Spectral gap of a quantum graph with 14 vertices and 22 wires

The wires are AB, AJ, AM, DG, DL, EL, GJ, HI, HK of length 1; BC, BI, EN, FG, GH, IJ, KM, LM of length 2; CD, CE, CF, FJ, KL of length 4. The Hamiltonian is −d²/dx², with ψ continuous and outgoing slopes that add up to zero at each vertex, so λ₁ = 0. Bound the gap λ₂. Which wire's length matters most?

Bounds are rounded outwards (lower ones down, upper ones up). Percentages and ratios come from the printed bounds.

Cutting EN disconnects the graph, so rearrangement compares it only with an interval of the same length 45 (Nicaise): λ₂ ≥ π²/2025 ≥ 0.00487.

From above, take ψ linear on each wire, with A = −2, B = −2, C = 1, D = 1, E = 8, F = −5, G = −2, H = −2, I = −3, J = −3, K = −1, L = 4, M = 0, N = 11.

wire | ℓ | ∫ψ′² | ∫ψ | ∫ψ²
AB | 1 | 0 | −2 | 4
AJ | 1 | 1 | −5/2 | 19/3
AM | 1 | 4 | −1 | 4/3
BC | 2 | 9/2 | −1 | 2
BI | 2 | 1/2 | −5 | 38/3
CD | 4 | 0 | 4 | 4
CE | 4 | 49/4 | 18 | 292/3
CF | 4 | 9 | −8 | 28
DG | 1 | 9 | −1/2 | 1
DL | 1 | 9 | 5/2 | 7
EL | 1 | 16 | 6 | 112/3
EN | 2 | 9/2 | 19 | 182
FG | 2 | 9/2 | −7 | 26
FJ | 4 | 1 | −16 | 196/3
GH | 2 | 0 | −4 | 8
GJ | 1 | 1 | −5/2 | 19/3
HI | 1 | 1 | −5/2 | 19/3
HK | 1 | 1 | −3/2 | 7/3
IJ | 2 | 0 | −6 | 18
KL | 4 | 25/4 | 6 | 52/3
KM | 2 | 1/2 | −1 | 2/3
LM | 2 | 8 | 4 | 32/3
all | 45 | 93 | −1 | 544

With its mean removed, λ₂ ≤ 93/(544 − (−1)²/45) = 4185/24479 ≤ 0.1710.

On all such functions, ∫ψ′² − 0.15∫ψ² has the diagonal (2.85, 1.75, 0.55, 1.95, 1.4, 0.5, 2.7, 2.3, 1.75, 2.35, 1.4, 2.35, 1.75, 0.4) and the off-diagonals −1.025 for ℓ = 1, −0.55 for ℓ = 2 and −0.35 for ℓ = 4. Of its pivots 2.85, 1.38, 0.331, 1.58, 0.943, −0.178, 6.59, 2.25, 1.38, 3.36, 0.819, 1.31, 0.990, 0.070, one is negative, so these functions' gap exceeds 0.15. The rest of a general ψ vanishes at the vertices, adds its energy without a cross term, and costs at least π²/16. By Cauchy–Schwarz, 1/λ₂ ≤ 1/0.15 + 16/π², so λ₂ ≥ 0.1206. Dividing the wires into equal elements, the same two arguments give:

length | nodes | lower | upper | width/upper | time
1 | 37 | 0.1504 | 0.1528 | 1.6% | 2 ms
1/2 | 82 | 0.15074 | 0.15132 | 0.38% | 5 ms
1/4 | 172 | 0.15081 | 0.15097 | 0.11% | 20 ms
1/8 | 352 | 0.150837 | 0.150875 | 0.025% | 0.1 s

On a wire of length ℓ, a solution of energy k² is fixed by its end values, which allows an exact count. The number of levels below k² is Σ⌊kℓ/π⌋ plus the number of negative Gaussian pivots of the vertex matrix with diagonal Σ cot kℓ and off-diagonals −1/sin kℓ.

Here every kℓ is below π, so only the pivots count.

k | pivots, A to N | count
0.38838 | 7.33, 3.53, 0.492, 2.87, 0.011, −1107, 7.35, 5.63, 3.03, 5.12, 1.77, 2.81, 1.60, 8.3×10⁻⁵ | 1
0.38839 | 7.33, 3.53, 0.492, 2.87, 0.0087, −1380, 7.34, 5.63, 3.03, 5.12, 1.77, 2.81, 1.60, −3.7×10⁻⁵ | 2

The count alone gives 0.1508390 ≤ λ₂ ≤ 0.1508468, and its lower bound is 31 times the first one.

Shortening a wire cannot lower λ₂. Here each in turn loses a length of 1/2.

wire | trial ψ at its vertices | new λ₂ ≥ | new λ₂ ≤ | change of midpoint
CE | 1, 8 | 0.15733 | 0.15734 | +4.3%
CF | 1, −5 | 0.15403 | 0.15404 | +2.1%
KL | −1, 4 | 0.15249 | 0.15250 | +1.1%
EL | 8, 4 | 0.16234 | 0.16235 | +7.6%
LM | 4, 0 | 0.15424 | 0.15425 | +2.3%
BC | −2, 1 | 0.15187 | 0.15188 | +0.68%
DG | 1, −2 | 0.16060 | 0.16061 | +6.5%
DL | 1, 4 | 0.15730 | 0.15731 | +4.3%
EN | 8, 11 | 0.16201 | 0.16202 | +7.4%
FG | −5, −2 | 0.15391 | 0.15392 | +2.0%
AM | −2, 0 | 0.15347 | 0.15348 | +1.7%
FJ | −5, −3 | 0.15476 | 0.15477 | +2.6%
AJ | −2, −3 | 0.15390 | 0.15391 | +2.0%
BI | −2, −3 | 0.15157 | 0.15158 | +0.49%
GJ | −2, −3 | 0.15252 | 0.15253 | +1.1%
HI | −2, −3 | 0.15186 | 0.15187 | +0.68%
HK | −2, −1 | 0.15298 | 0.15299 | +1.4%
KM | −1, 0 | 0.15087 | 0.15088 | +0.02%
AB | −2, −2 | 0.15114 | 0.15115 | +0.20%
CD | 1, 1 | 0.15104 | 0.15105 | +0.13%
GH | −2, −2 | 0.15145 | 0.15146 | +0.41%
IJ | −3, −3 | 0.15205 | 0.15206 | +0.80%

Among these, the largest rise is 7.6%, for EL.